# Onsager's bound, improved by the squares of the random-phase approximation: one C–Cl σ bond and two lone pairs of dichlorodifluoromethane

Dichlorodifluoromethane (CCl₂F₂, SMILES FC(F)(Cl)Cl, with its heavy atoms numbered from the left). Bond lengths in Å: C–Cl5 1.77. We keep 6 electrons in 4 localized RHF/6-31G* orbitals, and freeze the other 52. Filled in the mean field: 1 = sp(F1), 2 = σ(C–Cl5), 3 = p(F1). Empty: 4 = σ*(C–Cl5). The exchange integrals (pq|pq) listed below are rounded up, to keep the repulsion positive.

H = Σ h_pq E_pq + ½ Σ (pq|rs) (E_pq E_rs − δ_qr E_ps), where E_pq = a†_p↑ a_q↑ + a†_p↓ a_q↓. It is defined by these rounded integrals, in units of 10 millihartree, with h_pq = h_qp and (pq|rs) = (qp|rs) = (rs|pq). Any others are zero.
h11 = −435, h22 = −262, h33 = −373, h44 = −186, h13 = −2, h14 = −2, h23 = −8, h24 = −23, h34 = 16
(11|11) = 100, (11|22) = 26, (11|33) = 84, (11|44) = 27, (22|22) = 66, (22|33) = 29, (22|44) = 55, (33|33) = 89, (33|44) = 30, (44|44) = 52
(12|12) = 1, (13|13) = 14, (14|14) = 1, (23|23) = 1, (24|24) = 14, (34|34) = 2
(11|12) = 1, (11|14) = 2, (11|24) = 5, (11|34) = −7, (22|12) = −1, (22|13) = 1, (22|14) = −1, (22|24) = 3, (22|34) = 2, (33|14) = 1, (33|23) = 1, (33|24) = 5, (33|34) = −7, (44|12) = −1, (44|13) = 1, (44|14) = −1, (44|24) = 5, (44|34) = 2
(13|14) = −2, (23|24) = 1

Proved bounds are rounded outwards, the gaps between them come from the printed numbers, and a number after “at most” is rounded up. Means, estimates and other approximate numbers below are rounded one at a time, so a list of them can miss its exact total in the last digit, and one that shows as zero may just be small. The bounds and gains that are used to compare choices come from unrounded coefficients, so a proof with rounded ones can differ from them. Choices that are combined are tuned again together, so their gains do not simply add.

The aim is to bound the lowest energy E of 6 electrons from below, by writing H as nonnegative operators plus a one-electron operator. Write E12 for E_pq with p = 1 and q = 2, n1 = E11, T12 = E12 + E21 and |A|² = A†A.

## The repulsion as a sum of squares

Measure the densities from their mean-field values: δn1 = n1 − 2, δn2 = n2 − 2, δn3 = n3 − 2 and δn4 = n4. Let X_pq be δn_p for p = q and T_pq for p < q, and W = ½ Σ (pq|rs) X_pq X_rs, summed over p ≤ q and r ≤ s. Then H − W = Σ h_pq E_pq + J − S. Here J is the mean field's Hartree potential less its Hartree energy, and S = ½ Σ (pr|rq) E_pq is the self-interaction:
J = −1066 + 420 n1 + 242 n2 + 404 n3 + 224 n4 + 2 T13 + 4 T14 + 2 T23 + 26 T24 − 24 T34
S = 58 n1 + 41 n2 + 53 n3 + 34.5 n4 + 0.5 T14 + 0.5 T23 + 4 T24 − 3 T34

Completing the square in each X in turn (a Cholesky factorization) writes W as a sum of squares of Hermitian operators, whose weights are all positive: δn1 50, δn2 30, δn3 8.8, δn4 2.9, T12 0.46, T13 7.0, T14 0.31, T23 0.47, T24 5.9, T34 0.43. Dropping W, as Onsager did, leaves
H ≥ −1066 − 73 n1 − 61 n2 − 22 n3 + 3.5 n4 + 1.5 T14 − 6.5 T23 − T24 − 5 T34
A one-electron operator is least when the lowest eigenvectors of its matrix are filled with two electrons each. Its eigenvalues, rounded down, are −73.03, −62.11, −21.85 and 4.47, so E ≥ −1066 − 2·73.03 − 2·62.11 − 2·21.85 = −1379.98. Here and below, weights and slacks are shown rounded, but the weights' signs and the bounds on the eigenvalues were checked in exact arithmetic.

## A trial state

H is small enough to diagonalize numerically, so we use the ground state and its energy to choose a short trial state, allowing up to seven configurations and 26 determinants in all. For an upper bound, mix these configurations, where |2220⟩ means a†_1↑ a†_1↓ a†_2↑ a†_2↓ a†_3↑ a†_3↓ acting on the vacuum, and so on:
φ1 = |2220⟩
φ2 = |2022⟩
The determinant |2220⟩ has the energy −2·435 − 2·262 − 2·373 + 100 + 66 + 89 + 4·26 + 4·84 + 4·29 − 2·1 − 2·14 − 2·1 = −1361. By the Slater–Condon rules, the lower triangle of ⟨φi|H + 1361|φj⟩ is
φ1: 0
φ2: 14, 144
Take ψ = 10 φ1 − φ2. Then ⟨ψ|H + 1361|ψ⟩ = −136 and ⟨ψ|ψ⟩ = 101, so E ≤ −1361 − 136/101 ≤ −1362.34.

## Where the slack is

Dropping W treats every X as if it could stay at zero. But in |2220⟩ a transition density T_ia, from an orbital i to an emptier orbital a, has ⟨T_ia²⟩ = n_i − n_a, so the loss should be near ½ Σ (n_i − n_a)(ia|ia) = 1 + 14 + 2 = 17. The bounds are in fact about 17.64 apart, of which ⟨W⟩ in ψ is 14.38, and 3.26 is the one-electron operator's mean in ψ above its minimum.

## Squares that nearly vanish on the ground state

The de-excitation E_ia gives zero on the mean-field state, so a square built around it wastes little. With a little T_ia added, w E_ia + c T_ia = (w + c) E_ia + c E_ai has the form of an annihilation operator of the random-phase approximation. For any C = Σ c_pq X_pq and w > 0,
|w E_ia + C|²/w = w E_ai E_ia + ½ (T_ia C + C T_ia) + C²/w + ½ [E_ai − E_ia, C].
The two middle terms come out of W. The commutator is a one-electron operator, by [E_pq, E_rs] = δ_qr E_ps − δ_ps E_rq. The first term has to be paid for by the gap between the two orbitals' levels, which are the coefficients of n_i and n_a in the bound on H above. The operator E_ai E_ia is at most 2, and vanishes if a is empty or i is full, so for any split w = u + v with u, v ≥ 0,
2u (2 − n_i) + 2v n_a − w E_ai E_ia ≥ 0.
Subtracting this from H raises level i by 2u and lowers level a by 2v. For an estimate take C = c T_ia alone. It uses up the term ½ K T_ia² of W, where K = (ia|ia), when c + c²/w = K/2, and its commutator c (n_a − n_i) then gains c for each electron that i has more than a. The levels meet when 2w + 2c reaches their gap Δ, which gives c = KΔ/(2K + 2Δ).

| excitation i → a | K | Δ | c | w | estimated gain |
| --- | --- | --- | --- | --- | --- |
| 1 → 4 | 1 | 76.5 | 0.5 | 37.8 | 1.0 |
| 2 → 4 | 14 | 64.5 | 5.75 | 26.5 | 11.5 |
| 3 → 4 | 2 | 25.5 | 0.93 | 11.8 | 1.9 |

Excitations that share an orbital have to share its distance from the Fermi level, so begin with the best set that share none, leaving out any that gains under a tenth as much as the largest. That is 2 → 4 alone, for an estimated gain of 11.5. Once T_ia² is used up, W can stay positive only if its other terms with T_ia go too. So each further X_pq enters C with about (ia|pq)/(1 + 2c/w), less whatever any other squares already take of that coupling. Since all the levels have to fit around one Fermi level, we take w and its split into u and v from a numerical optimization of every coefficient, and then tune them to suit this rule for C.

For 2 → 4 take u = 22 and v = 0:
88 − 44 n2 − 22 E42E24 ≥ 0
|22 E24 + C24|²/22 ≥ 0, with C24 = 5.58 T24 + 3.3 δn1 + 2 δn2 + 3.3 δn3 + 3.3 δn4 + 0.7 T23
½ [E42 − E24, C24] = −5.58 n2 + 5.58 n4 − 0.65 T24 + 0.35 T34

Subtract all these nonnegative operators from H. An exact Cholesky factorization confirms that what remains of W is still a sum of squares. Its terms in the T_ia² are roughly
0.50 T14² + 0.0047 T24² + 1.0 T34²
Dropping it leaves
H ≥ −1154 − 73 n1 − 11.42 n2 − 22 n3 − 2.08 n4 + 1.5 T14 − 6.5 T23 − 0.35 T24 − 5.35 T34
Its eigenvalues, rounded down, are −73.04, −26.14, −8.81 and −0.54, so E ≥ −1154 − 2·73.04 − 2·26.14 − 2·8.81 = −1369.98.

The lower bound is at most 7.64 below the upper bound. Evaluating each nonnegative part in ψ shows where that slack lies.

| part | slack |
| --- | --- |
| the bound on E42E24 | 0.44 |
| the square for 2 → 4 | 0.72 |
| what remains of W | 3.15 |
| the one-electron part | 3.32 |
| rounding of the total and of the rows above | 0.01 |

## What to add next

- A square for another excitation takes its exchange integral out of W, but competes for the same gaps.
- The bound on E_ai E_ia is loose when both electrons have moved from i to a. Squares of pair operators can put that slack to use. A plain square leaves a loss of K − 2c = K²/(K + Δ), which is roughly twice the pair's true correlation energy, so they should win back about half of that.
- Any sum q of the δn is an integer, so q(q + 1) ≥ 0 and q(q − 1) ≥ 0. Subtracting a multiple of the first spends some of W to lower those orbitals' levels, and of the second to raise them, which can leave more room for u and v.
- A leftover term in T_ia lets the one-electron part mix i and a without paying any repulsion. Centring the squares on another density adds that density's potential, which can cancel the term.

With every coefficient optimized numerically, the inequalities used so far would give about −1369.77. The table has a selection of candidates. The last column is how much each candidate would add to that, optimized in the same way (computed, not proved).

| candidate | evidence | gain |
| --- | --- | --- |
| a square for 1 → 4 | what remains of W's T14² term is 1.0 in ψ, and level 4 is now 70.9 above level 1 | 2.53 |
| a square for 3 → 4 | what remains of W's T34² term is 2.0 in ψ, and level 4 is now 19.9 above level 3 | 4.46 |
| pair squares for 2 → 4 | ½ K²/(K + Δ) ≈ 1.25 | 0.90 |
| a downward shift of levels 2 and 4 | now at −11.4 and −2.1 | 0.00 |
| an upward shift of levels 2 and 4 | now at −11.4 and −2.1 | 1.13 |
| new centres | T34 has the coefficient −5.4, and level 4 is now 19.9 above level 3 | 1.58 |

Go through the best candidates in order of gain, keeping each that still adds enough to those already kept, up to three now and two more in a second and last round. What counts as enough is set afresh in each round, from its best gain and the distance to the upper bound. Take a square for 3 → 4 and a square for 1 → 4, for a bound of about −1364.10. We also tried new centres and an upward shift of levels 2 and 4, each on top of the two taken, but the gains were only 0.06 and 0.25.

After that the others would add: pair squares for 2 → 4, 1.05; a downward shift of levels 2 and 4, 0.00; an upward shift of levels 2 and 4, 0.25; new centres, 0.06.

Take pair squares for 2 → 4 and an upward shift of levels 2 and 4 as well, for a bound of about −1362.81.

## The improved proof

Start again from Onsager's form of H, with new weights and with operators D in place of the C. The weights are found as before, and the D follow the same rule as the C. With that rule and the rounding, the proof can fall short of the optimized bound.

With the pair operator P_p = a_p↓ a_p↑, the bound on E_ai E_ia still holds after subtracting 2u |P_i†|² + 2v |P_a|². Put in their place 2u |P_i† + t P_a†|² + 2v |P_a + t P_i|², which nearly vanish if −t is near the amplitude for moving the pair from i to a. Since 2 (P_a†P_i + P_i†P_a) = T_ia² − 2 E_ai E_ia + n_a − n_i, 2|P_i|² ≤ n_i and 2|P_a†|² ≤ 2 − n_a, that gives
2u (2 − n_i) + 2v n_a + ½ s (T_ia² + n_a − n_i) + u t² (2 − n_a) + v t² n_i − w E_ai E_ia ≥ 0,
where s = 2 (u + v) t and w = u + v + s. We round u t² and v t² up.

For 2 → 4 take u = 23, v = 0 and s = 5.4, so that t ≈ 0.12:
92.64 − 48.7 n2 + 2.38 n4 + 2.7 T24² − 28.4 E42E24 ≥ 0
|28.4 E24 + D24|²/28.4 ≥ 0, with D24 = 3.79 T24 + 3.9 δn1 + 2.4 δn2 + 3.9 δn3 + 3.9 δn4 + 0.8 T23
½ [E42 − E24, D24] = −3.79 n2 + 3.79 n4 − 0.75 T24 + 0.4 T34

For 3 → 4 take u = 11 and v = 0:
44 − 22 n3 − 11 E43E34 ≥ 0
|11 E34 + D34|²/11 ≥ 0, with D34 = 0.92 T34 − 6 δn1 + 1.7 δn2 − 6 δn3 + 1.7 δn4
½ [E43 − E34, D34] = −0.92 n3 + 0.92 n4 − 3.85 T34

For 1 → 4 take u = 40 and v = 0:
160 − 80 n1 − 40 E41E14 ≥ 0
|40 E14 + D14|²/40 ≥ 0, with D14 = 0.49 T14 + 2 δn1 − δn2 + δn3 − δn4 − 2 T13
½ [E41 − E14, D14] = −0.49 n1 + 0.49 n4 + 1.5 T14 − T34

To shift the levels take
17(δn2 + δn4)(δn2 + δn4 − 1) ≥ 0

Subtract all these nonnegative operators from H. An exact Cholesky factorization confirms that what remains of W is still a sum of squares. Its terms in the T_ia² are roughly
0.0040 T14² + 0.0042 T24² + 0.0031 T34²
Dropping it leaves
H ≥ −1396.64 + 7.49 n1 + 8.49 n2 + 0.92 n3 + 12.92 n4 − 6.5 T23 − 0.25 T24 − 0.55 T34
Its eigenvalues, rounded down, are −2.84, 7.49, 12.22 and 12.94, so E ≥ −1396.64 − 2·2.84 + 2·7.49 + 2·12.22 = −1362.9.

The lower bound is at most 0.56 below the upper bound. Evaluating each nonnegative part in ψ shows where that slack lies.

| part | slack |
| --- | --- |
| the bound on E42E24 | 0.02 |
| the square for 2 → 4 | 0.03 |
| the bound on E43E34 | 0.00 |
| the square for 3 → 4 | 0.15 |
| the bound on E41E14 | 0.00 |
| the square for 1 → 4 | 0.01 |
| 17(δn2 + δn4)(δn2 + δn4 − 1) | 0.00 |
| what remains of W | 0.20 |
| the one-electron part | 0.15 |

## Result

So −1362.90 ≤ E ≤ −1362.34 is proved for this Hamiltonian. The window is 0.56 wide (about 5.6 millihartree), against the 1.34 by which the upper bound lies below the mean-field determinant. Diagonalizing in floating point gives E ≈ −1362.38, which isn't part of the proof.

# The same method for 3 electrons in 4 orbitals of the radical cation of propionitrile

C₃H₅N⁺, the radical cation of propionitrile (SMILES CCC#N, with its heavy atoms numbered from the left). Bond lengths in Å: C3–N 1.14. We keep 3 electrons in 4 localized ROHF/6-31G orbitals of the doublet, and freeze the other 26. Filled in the mean field: 1 = σ(C3–N). Half filled: 2 = π(C3–N). Empty: 3 = π*(C3–N), 4 = σ*(C3–N).

H = Σ h_pq E_pq + ½ Σ (pq|rs) (E_pq E_rs − δ_qr E_ps), where E_pq = a†_p↑ a_q↑ + a†_p↓ a_q↓. It is defined by these rounded integrals, in millihartree, with h_pq = h_qp and (pq|rs) = (qp|rs) = (rs|pq). Any others are zero.
h11 = −3055, h22 = −1978, h33 = −1552, h44 = −1149, h12 = 14, h13 = 12, h14 = 107, h23 = 92, h24 = −4, h34 = −19
(11|11) = 873, (11|22) = 595, (11|33) = 578, (11|44) = 770, (22|22) = 529, (22|33) = 508, (22|44) = 568, (33|33) = 547, (33|44) = 575, (44|44) = 737
(12|12) = 79, (13|13) = 31, (14|14) = 153, (23|23) = 148, (24|24) = 34, (34|34) = 48
(11|12) = −11, (11|13) = −7, (11|14) = −54, (11|23) = −47, (11|24) = 3, (11|34) = 9, (22|12) = −3, (22|13) = −5, (22|14) = −58, (22|23) = −78, (22|24) = 4, (22|34) = 4, (33|13) = 1, (33|23) = −4, (33|34) = 5, (44|12) = −12, (44|13) = −6, (44|14) = −47, (44|23) = −42, (44|24) = 2, (44|34) = 4
(12|13) = −1, (12|14) = 1, (12|24) = −10, (12|34) = 55, (13|14) = 7, (13|23) = 9, (13|24) = 30, (13|34) = 6, (14|23) = 114, (14|24) = −9, (14|34) = −4, (23|24) = −7, (23|34) = −4, (24|34) = −1

The aim is to bound the lowest energy E of 3 electrons from below, by writing H as nonnegative operators plus a one-electron operator.

## The repulsion as a sum of squares

Measure the densities from their mean-field values: δn1 = n1 − 2, δn2 = n2 − 1, δn3 = n3 and δn4 = n4. Then H − W = Σ h_pq E_pq + J − S.
J = −3200.5 + 2341 n1 + 1719 n2 + 1664 n3 + 2108 n4 − 25 T12 − 19 T13 − 166 T14 − 172 T23 + 10 T24 + 22 T34
S = 568 n1 + 395 n2 + 387 n3 + 486 n4 − 7 T12 − 5 T13 − 52.5 T14 − 42 T23 + 1.5 T24 + 4.5 T34

Completing the square in each X in turn (a Cholesky factorization) writes W as a sum of squares of Hermitian operators, whose weights are all positive: δn1 437, δn2 62, δn3 29, δn4 16, T12 39, T13 15, T14 43, T23 14, T24 0.95, T34 3.2. Dropping W, as Onsager did, leaves
H ≥ −3200.5 − 1282 n1 − 654 n2 − 275 n3 + 473 n4 − 4 T12 − 2 T13 − 6.5 T14 − 38 T23 + 4.5 T24 − 1.5 T34
Its eigenvalues, rounded down, are −1282.1, −657.8, −271.3 and 473, so E ≥ −3200.5 − 2·1282.1 − 657.8 = −6422.5.

## A trial state

H is small enough to diagonalize numerically, so we use the ground state and its energy to choose a short trial state, allowing up to seven configurations and 26 determinants in all. For an upper bound, mix these configurations, where |2↑00⟩ means a†_1↑ a†_1↓ a†_2↑ acting on the vacuum, and so on:
φ1 = |2↑00⟩
φ2 = 2|↑0↑↓⟩ − |↑0↓↑⟩ − |↓0↑↑⟩
φ3 = |0↑02⟩
φ4 = |0↑20⟩
The determinant |2↑00⟩ has the energy −2·3055 − 1978 + 873 + 2·595 − 79 = −6104. By the Slater–Condon rules, the lower triangle of ⟨φi|H + 6104|φj⟩ is
φ1: 0
φ2: −342, 14043
φ3: 153, −177, 3667
φ4: 31, 165, 48, 2437
Take ψ = 200 φ1 + 5 φ2 − 8 φ3 − 3 φ4. Then ⟨ψ|H + 6104|ψ⟩ = −591590 and ⟨ψ|ψ⟩ = 40223, so E ≤ −6104 − 591590/40223 ≤ −6118.7.

## Where the slack is

Dropping W treats every X as if it could stay at zero. But in |2↑00⟩ a transition density T_ia, from an orbital i to an emptier orbital a, has ⟨T_ia²⟩ = n_i − n_a, so the loss should be near ½ Σ (n_i − n_a)(ia|ia) = 0.5·79 + 31 + 153 + 0.5·148 + 0.5·34 = 314.5. The bounds are in fact about 303.8 apart, of which ⟨W⟩ in ψ is 285.8, and 18.0 is the one-electron operator's mean in ψ above its minimum.

## Squares that nearly vanish on the ground state

| excitation i → a | K | Δ | c | w | estimated gain |
| --- | --- | --- | --- | --- | --- |
| 1 → 2 | 79 | 628 | 35 | 279 | 35 |
| 1 → 3 | 31 | 1007 | 15.04 | 488 | 30 |
| 1 → 4 | 153 | 1755 | 70.4 | 807 | 141 |
| 2 → 3 | 148 | 379 | 53.2 | 136 | 53 |
| 2 → 4 | 34 | 1127 | 17 | 547 | 17 |

Excitations that share an orbital have to share its distance from the Fermi level, so begin with the best set that share none, leaving out any that gains under a tenth as much as the largest. That is 1 → 4 and 2 → 3, for an estimated gain of 194. Once T_ia² is used up, W can stay positive only if its other terms with T_ia go too. So each further X_pq enters C with about (ia|pq)/(1 + 2c/w), less whatever any other squares already take of that coupling.

For 1 → 4 take u = 270 and v = 490:
1080 − 540 n1 + 980 n4 − 760 E41E14 ≥ 0
|760 E14 + C14|²/760 ≥ 0, with C14 = 69.6 T14 − 44 δn1 − 45 δn2 − 38 δn4 + T12 + 6 T13 + 86.7 T23 − 7 T24 − 3 T34
½ [E41 − E14, C14] = −69.6 n1 + 69.6 n4 + 3.5 T12 + 1.5 T13 − 3 T14 + 0.5 T24 + 3 T34

For 2 → 3 take u = 0 and v = 110:
220 n3 − 110 E32E23 ≥ 0
|110 E23 + C23|²/110 ≥ 0, with C23 = 45.3 T23 − 20 δn1 − 37 δn2 − 2 δn3 − 18 δn4 + 4 T13 + 6.3 T14 − 3 T24 − 2 T34
½ [E32 − E23, C23] = −45.3 n2 + 45.3 n3 − 2 T12 − 17.5 T23 + T24 − 1.5 T34

Subtract all these nonnegative operators from H. An exact Cholesky factorization confirms that what remains of W is still a sum of squares. Its terms in the T_ia² are roughly
39 T12² + 15 T13² + 0.17 T14² + 0.15 T23² + 17 T24²
Dropping it leaves
H ≥ −4280.5 − 672.4 n1 − 608.7 n2 − 540.3 n3 − 576.6 n4 − 5.5 T12 − 3.5 T13 − 3.5 T14 − 20.5 T23 + 3 T24 − 3 T34
Its eigenvalues, rounded down, are −673.3, −613.9, −576.7 and −534.3, so E ≥ −4280.5 − 2·673.3 − 613.9 = −6241.

The lower bound is at most 122.3 below the upper bound.

| part | slack |
| --- | --- |
| the bound on E41E14 | 4.1 |
| the square for 1 → 4 | 3.9 |
| the bound on E32E23 | 0.5 |
| the square for 2 → 3 | 18.9 |
| what remains of W | 86.9 |
| the one-electron part | 8.0 |

## What to add next

With every coefficient optimized numerically, the inequalities used so far would give about −6239.4. The table has a selection of candidates. The last column is how much each candidate would add to that, optimized in the same way (computed, not proved).

| candidate | evidence | gain |
| --- | --- | --- |
| a square for 1 → 2 | what remains of W's T12² term is 39 in ψ, and level 2 is now 64 above level 1 | 30.1 |
| a square for 1 → 3 | what remains of W's T13² term is 30 in ψ, and level 3 is now 132 above level 1 | 25.2 |
| a square for 2 → 4 | what remains of W's T24² term is 17 in ψ, and level 4 is now 32 above level 2 | 12.5 |
| pair squares for 1 → 4 | ½ K²/(K + Δ) ≈ 6.1 | 5.3 |
| a downward shift of levels 1 and 4 | now at −672 and −577 | 0.0 |
| an upward shift of levels 1 and 4 | now at −672 and −577 | 0.0 |
| a downward shift of level 2 | now at −609 | 0.2 |
| an upward shift of level 2 | now at −609 | 0.0 |
| new centres | T23 has the coefficient −21, and level 3 is now 68 above level 2 | 8.3 |

Take a square for 1 → 2, a square for 1 → 3 and a square for 2 → 4, for a bound of about −6176.3.

After that the others would add: pair squares for 1 → 4, 7.4; a downward shift of levels 1 and 4, 0.0; an upward shift of levels 1 and 4, 0.0; a downward shift of level 2, 0.2; an upward shift of level 2, 0.0; new centres, 7.0.

Take pair squares for 1 → 4 and new centres as well, for a bound of about −6162.0.

## The improved proof

Start again from Onsager's form of H, with new weights and with operators D in place of the C.

For 1 → 4 take u = 0, v = 452 and s = 62, so that t ≈ 0.07:
−28.8 n1 + 935 n4 + 31 T14² − 514 E41E14 ≥ 0
|514 E14 + D14|²/514 ≥ 0, with D14 = 41.1 T14 − 44 δn1 − 45 δn2 − 38 δn4 + 0.7 T12 + 4.7 T13 + 81.6 T23 − 7.2 T24 − 3 T34
½ [E41 − E14, D14] = −41.1 n1 + 41.1 n4 + 3.6 T12 + 1.5 T13 − 3 T14 + 0.35 T24 + 2.35 T34

For 2 → 3 take u = 0 and v = 149:
298 n3 − 149 E32E23 ≥ 0
|149 E23 + D23|²/149 ≥ 0, with D23 = 46.4 T23 − 20 δn1 − 39 δn2 − 3 δn3 − 18 δn4 − 0.1 T12 + 2.1 T13 + 11.8 T14 − 2.8 T24 − 2 T34
½ [E32 − E23, D23] = −46.4 n2 + 46.4 n3 − 1.05 T12 − 0.05 T13 − 18 T23 + T24 − 1.4 T34

For 1 → 2 take u = 149 and v = 0:
596 − 298 n1 − 149 E21E12 ≥ 0
|149 E12 + D12|²/149 ≥ 0, with D12 = 32.3 T12 − 8 δn1 − 2 δn2 − 8 δn4 − 0.2 T13 + 0.1 T14 − 0.1 T23 − 5.2 T24 + 38 T34
½ [E21 − E12, D12] = −32.3 n1 + 32.3 n2 − 3 T12 + 0.05 T13 + 2.6 T14 − 0.1 T23 + 0.05 T24

For 1 → 3 take u = 118 and v = 0:
472 − 236 n1 − 118 E31E13 ≥ 0
|118 E13 + D13|²/118 ≥ 0, with D13 = 13.4 T13 − 5 δn1 − 3 δn2 + δn3 − 4 δn4 − 0.3 T12 + 1.1 T14 + 3.4 T23 + 19.7 T24 + 5 T34
½ [E31 − E13, D13] = −13.4 n1 + 13.4 n3 − 1.7 T12 − 3 T13 − 2.5 T14 − 0.15 T23 + 0.55 T34

For 2 → 4 take u = 0 and v = 49:
98 n4 − 49 E42E24 ≥ 0
|49 E24 + D24|²/49 ≥ 0, with D24 = 10.8 T24 + δn1 + δn2 + δn4 − 1.7 T12 + 4.1 T13 − 0.3 T14 − 0.9 T23
½ [E42 − E24, D24] = −10.8 n2 + 10.8 n4 + 0.15 T12 − 0.85 T14 − 0.45 T34

To recentre, replace each X by X − x in the D and in what remains of W, and each E_ia in its square by E_ia − x_ia/2. These squares stay nonnegative, and the commutators don't change. The x are tuned numerically along with the weights, and x_ia tends to have the opposite sign to the leftover coefficient of T_ia:
−0.02 for δn1, −0.04 for δn2, 0.04 for δn3, 0.02 for δn4, −0.02 for T14, 0.08 for T23, −0.02 for T24, 0.04 for T34
The old squares minus the new ones is linear in the X, and joins the one-electron part. It is Σ (pq|rs) x_pq (X_rs − ½ x_rs) + ½ Σ (w − 2s) x_ia (T_ia − ½ x_ia). That comes to
15.6939 − 5.12 n1 − 6.38 n2 + 1.38 n3 − 2.68 n4 + 2.48 T12 + 0.48 T13 + 4.64 T14 + 18.56 T23 − 1.77 T24 + 1.64 T34

Subtract all these nonnegative operators from H. An exact Cholesky factorization confirms that what remains of W is still a sum of squares. Its terms in the T_ia² are roughly
0.14 T12² + 0.16 T13² + 0.17 T14² + 0.082 T23² + 0.20 T24²
Dropping it leaves
H ≥ −4252.8061 − 637.52 n1 − 635.48 n2 − 631.42 n3 − 614.58 n4 + 0.48 T12 − 0.02 T13 + 1.89 T14 − 1.19 T23 + 1.33 T24 − 0.91 T34
Its eigenvalues, rounded down, are −637.8, −635.8, −631.2 and −614.3, so E ≥ −4252.8061 − 2·637.8 − 635.8 = −6164.2061.

The lower bound is at most 45.6 below the upper bound.

| part | slack |
| --- | --- |
| the bound on E41E14 | 1.7 |
| the square for 1 → 4 | 4.4 |
| the bound on E32E23 | 0.7 |
| the square for 2 → 3 | 15.3 |
| the bound on E21E12 | 1.9 |
| the square for 1 → 2 | 7.3 |
| the bound on E31E13 | 1.7 |
| the square for 1 → 3 | 5.6 |
| the bound on E42E24 | 0.4 |
| the square for 2 → 4 | 3.5 |
| what remains of W | 1.9 |
| the one-electron part | 1.1 |
| rounding of the total and of the rows above | 0.1 |

## Result

So, rounding outwards, −6164.3 ≤ E ≤ −6118.7 is proved for this Hamiltonian. The window is 45.6 millihartree wide, against the 14.7 by which the upper bound lies below the mean-field determinant. Diagonalizing in floating point gives E ≈ −6119.3, which isn't part of the proof.